A two-dimensional exciton on an ionized donor in a trap: a moment bootstrap for the energy, and which identities to add

Particles 1 and 2 move in the xy plane with masses 1 and 4 and charges −1 and 1, around a fixed particle 3 of charge 1. The distances of 1 and 2 from 3 are a and b, and from each other u. Throughout, ∇² stands for Σ∇ᵢ²/mᵢ and ∇f·∇g for Σ∇ᵢf·∇ᵢg/mᵢ, summed over the moving particles. Harmonic traps of frequencies 6 and 2 pull 1 and 2 towards 3. E is the ground-state energy. In units with ħ = 1, in which the Coulomb energy of unit charges at unit distance is 1,
  H = −∇²/2 + V, with V = −1/a + 1/b − 1/u + 18a² + 8b².
A large variational calculation gives E ≈ 2.93706 (computed). The task is to prove a lower bound without a basis set.

The configurations are |a − b| ≤ u ≤ a + b. The cosines of the triangle's angles at 1, 2 and 3 are c₁ = (a² + u² − b²)/(2au), c₂ = (b² + u² − a²)/(2bu) and c = (a² + b² − u²)/(2ab). The lowest state is unique and has no nodes, so it is a function of a, b and u. With Δ = ∇²,
  |∇a|² = 1, |∇b|² = 1/4, |∇u|² = 5/4, ∇a·∇b = 0, ∇a·∇u = c₁, ∇b·∇u = c₂/4, Δa = 1/a, Δb = 1/(4b), Δu = 5/(4u).

Let ψ be the lowest state, ⟨X⟩ the mean of X with weight |ψ|², and g = ∇ ln ψ. For any function f, ⟨f(H − E)⟩ = 0, which after integrating by parts reads
  ⟨f|g|²/2 + f(V − E) − Δf/4⟩ = 0.
For any vector field Y, integrating by parts gives
  ⟨Y·g + div Y/2⟩ = 0,
where div(h∇v) = ∇h·∇v + hΔv. Here Y and ∇f must stay bounded near the charges, have no jumps, and grow at most like a power, so that no boundary term is left. The bootstrap keeps a few of these identities, forgets that they come from a wave function, and allows any probability distribution of the configuration and of g that satisfies them. The bound is the lowest energy of any allowed distribution. An identity that this distribution already satisfies can't improve it alone. One that it violates may not either, if other distributions tie with it. To prove a bound, add the identities with multipliers, so that f and Y become sums. Completing the square in g gives
  ⟨f(V − E) − Δf/4 + div Y/2 − |Y|²/(2f)⟩ ≤ 0, provided that f ≥ 0.
So if the function in these brackets is nowhere negative with E₀ in place of E, then (E − E₀)⟨f⟩ ≥ 0, and E ≥ E₀. “Proved” means that this was verified rigorously for all configurations by Bernstein subdivision. Proved bounds are rounded down, and the gaps and their percentages come from the bounds and E as printed. Limits are for ε → 0⁺, and a vanishing probability can still add to a mean that is large there. The distributions are rounded, so they meet even the kept identities only to within about 3% of their terms.

Each round scans a list of 29 simple identities for single additions, taking each f with its matching Y. It also looks for groups, by adding all the identities up to some degree and, if they gain, dropping the least useful in turn. It sets aside additions that gain too little, are numerically doubtful, or would bring more than 8 new identities or 20 in all. Of the rest it keeps the one with the largest estimate of ln(old gap/new gap)/(n + 1), even if another has a better bound. Here n is the number of identities added, and the gap is to the computed E. Any other additions shown are picked afterwards, and only if their bounds are worse and don't nearly tie. The tests on the distributions also come afterwards, and play no part in the choice.

Start with (1), (2), (3) and (4):
  (1) f = 1: ⟨|g|²⟩/2 − ⟨1/a⟩ + ⟨1/b⟩ − ⟨1/u⟩ + 18⟨a²⟩ + 8⟨b²⟩ − E = 0.
  (2) Y = ∇a: ⟨∇a·g⟩ + ⟨1/a⟩/2 = 0.
  (3) Y = ∇b: ⟨∇b·g⟩ + ⟨1/b⟩/8 = 0.
  (4) Y = ∇u: ⟨∇u·g⟩ + 5⟨1/u⟩/8 = 0.
With f = 1 and Y = 2.2∇a − 0.3∇b + 1.6∇u, E ≥ −2.7 is proved, which leaves a gap of 5.6 to the computed E.
The allowed distribution with the lowest energy is about this one (computed), which no wave function has:
  probability 1 at a = 0.133, b = 0.391, u = 0.524 (in line on opposite sides of 3), with g = −2.2∇a + 0.3∇b − 1.6∇u
  probability 4.6ε at a = 0.5 + ε, b = 0.5, u = ε (particles 1 and 2 together), with g = −2.2∇a + 0.3∇b − 1.6∇u

Round 1. Some of the candidate identities, tested on this distribution with E = −2.7:
  (5) Y = u∇a: ⟨u∇a·g⟩ + ⟨u/a⟩/2 + ⟨c₁⟩/2 = 0.
    Here the left side is −1.99 + 1.97 + 0.50 ≈ 0.48.
  (6) Y = u∇b: ⟨u∇b·g⟩ + ⟨u/b⟩/8 + ⟨c₂⟩/8 = 0.
    Here the left side is −0.170 + 0.168 + 0.125 ≈ 0.123.
  (7) Y = u∇u: ⟨u∇u·g⟩ + 5/4 = 0.
    Here the left side is −2.16 + 1.25 ≈ −0.91.
  (8) f = b: ⟨b|g|²⟩/2 − ⟨1/b⟩/16 + 1 − ⟨b/a⟩ − ⟨b/u⟩ + 18⟨a²b⟩ + 8⟨b³⟩ − E⟨b⟩ = 0.
    Here the left side is 2.91 − 0.16 + 1.00 − 2.94 − 3.05 + 0.12 + 0.48 + 1.06 ≈ −0.58.
  (9) Y = b∇a: ⟨b∇a·g⟩ + ⟨b/a⟩/2 = 0.
    Here the left side is −1.49 + 1.47 ≈ −0.02.
  (10) Y = b∇b: ⟨b∇b·g⟩ + 1/4 = 0.
    Here the left side is −0.127 + 0.250 ≈ 0.123.
  (11) Y = a∇a: ⟨a∇a·g⟩ + 1 = 0.
    Here the left side is −0.51 + 1.00 ≈ 0.49.
  (12) Y = a∇b: ⟨a∇b·g⟩ + ⟨a/b⟩/8 = 0.
    Here the left side is −0.0432 + 0.0425 ≈ −0.0007.
  (13) Y = a∇u: ⟨a∇u·g⟩ + 5⟨a/u⟩/8 + ⟨c₁⟩/2 = 0.
    Here the left side is −0.55 + 1.60 + 0.50 ≈ 1.55.
Adding identities to those kept so far would give (computed):
  (5): E ≥ −2.5
  (6), (7), (8), (9), (10), (11), (12) and (13): E ≥ 2.1
  (9): no gain (meaning under about 1% of what is left to gain)
Keep (6), (7), (8), (9), (10), (11), (12) and (13). Leaving one of them out would give, for example (computed):
  (6), (7), (8), (9), (10), (11) and (12) alone: E ≥ 0.2
  (6), (7), (8), (9), (10), (11) and (13) alone: E ≥ 1.6
With f = 1 + 1.85b and Y = (2.011 + 3.7a + 3.7b)∇a + (−6.3 + 8.6a + 24b − 5u)∇b + (1.6 + 3a − 1.8u)∇u, E ≥ 2.07 is proved, which leaves a gap of 0.87.
The allowed distribution with the lowest energy is about this one (computed), which no wave function has:
  probability 0.701 at a = 0.291, b = 0.451, u = 0.468 (75° apart as seen from 3), with g = −2.59∇a − 2.55∇b − 0.889∇u
  probability 0.12 at a = 0.43, b = 0.11, u = 0.32 (in line on the same side of 3), with g = −3.33∇a + 1.3∇b − 1.92∇u
  probability 0.077 at a = 0.24, b = 0.23, u = 0.47 (in line on opposite sides of 3), with g = −2.63∇a + 0.75∇b − 1.03∇u
  probability 0.07 at a = 0.02, b = 0.12, u = 0.14 (in line on opposite sides of 3), with g = −2.07∇a + 3.23∇b − 1.15∇u
  probability 0.032 at a = 0.43, b = 0.4, u = 0.03 (in line on the same side of 3), with g = −2.92∇a − 3.94∇b − 1.63∇u
  probability 1.5ε² at a = ε, b = ε + ε², u = ε² (both at 3, in line on the same side of 3), with g = −2.01∇a + 6.3∇b − 1.6∇u
  probability 0.064ε at a = ε, b = 10 + ε, u = 10 (particle 1 at 3, in line on the same side of 3), with g = −2∇a − 9.42∇b + 0.84∇u

Round 2. Some of the candidate identities, tested on this distribution with E = 2.07:
  (5) as above.
    Here the left side is −1.33 + 1.25 + 0.28 ≈ 0.20.
  (14) f = u: ⟨u|g|²⟩/2 − 5⟨1/u⟩/16 − 1 − ⟨u/a⟩ + ⟨u/b⟩ + 18⟨a²u⟩ + 8⟨b²u⟩ − E⟨u⟩ = 0.
    Here the left side is 2.84 − 1.59 − 1.00 − 2.50 + 1.32 + 0.67 + 0.56 − 0.86 ≈ −0.56.
  (15) Y = au∇u: ⟨au∇u·g⟩ + 5⟨a⟩/4 + ⟨uc₁⟩/2 = 0.
    Here the left side is −0.380 + 0.362 + 0.103 ≈ 0.085.
  (16) Y = ab∇a: ⟨ab∇a·g⟩ + ⟨b⟩ = 0.
    Here the left side is −0.339 + 0.368 ≈ 0.029.
  (17) Y = ab∇u: ⟨ab∇u·g⟩ + 5⟨ab/u⟩/8 + ⟨ac₂⟩/8 + ⟨bc₁⟩/2 = 0.
    Here the left side is −0.309 + 0.255 + 0.015 + 0.084 ≈ 0.045.
  (18) f = a²: ⟨a²|g|²⟩/2 − 1 + ⟨a²/b⟩ − ⟨a²/u⟩ − ⟨a⟩ + 18⟨a⁴⟩ + 8⟨a²b²⟩ − E⟨a²⟩ = 0.
    Here the left side is 0.78 − 1.00 + 0.37 − 0.40 − 0.29 + 0.19 + 0.11 − 0.19 ≈ −0.43.
  (19) Y = a²∇a: ⟨a²∇a·g⟩ + 3⟨a⟩/2 = 0.
    Here the left side is −0.333 + 0.434 ≈ 0.101.
  (20) Y = a²∇u: ⟨a²∇u·g⟩ + 5⟨a²/u⟩/8 + ⟨ac₁⟩ = 0.
    Here the left side is −0.327 + 0.252 + 0.160 ≈ 0.085.
Adding identities to those kept so far would give (computed):
  (5): E ≥ 2.18
  (5) and (14): E ≥ 2.18
  (5), (15), (16), (17), (18), (19) and (20): E ≥ 2.53
Keep (5), (15), (16), (17), (18), (19) and (20). Leaving one of them out would give, for example (computed):
  (5), (15), (16), (17), (18) and (19) alone: E ≥ 2.47
  (5), (15), (16), (17), (18) and (20) alone: E ≥ 2.46
With f = 1 + 1.165b + 0.5a² and Y = (2.006 − 0.44a + 0.13b + 2.2u + 4a² + 10ab)∇a + (−4.75 + 0.8a + 21b − 1.4u)∇b + (1.634 + 1.7a − 1.5u + 3a² − 2ab − 2.3au)∇u, E ≥ 2.52 is proved, which leaves a gap of 0.42.
One more round was tried, but did not end in a better proved bound.

With 19 identities, the gap is 7.4% of the first one.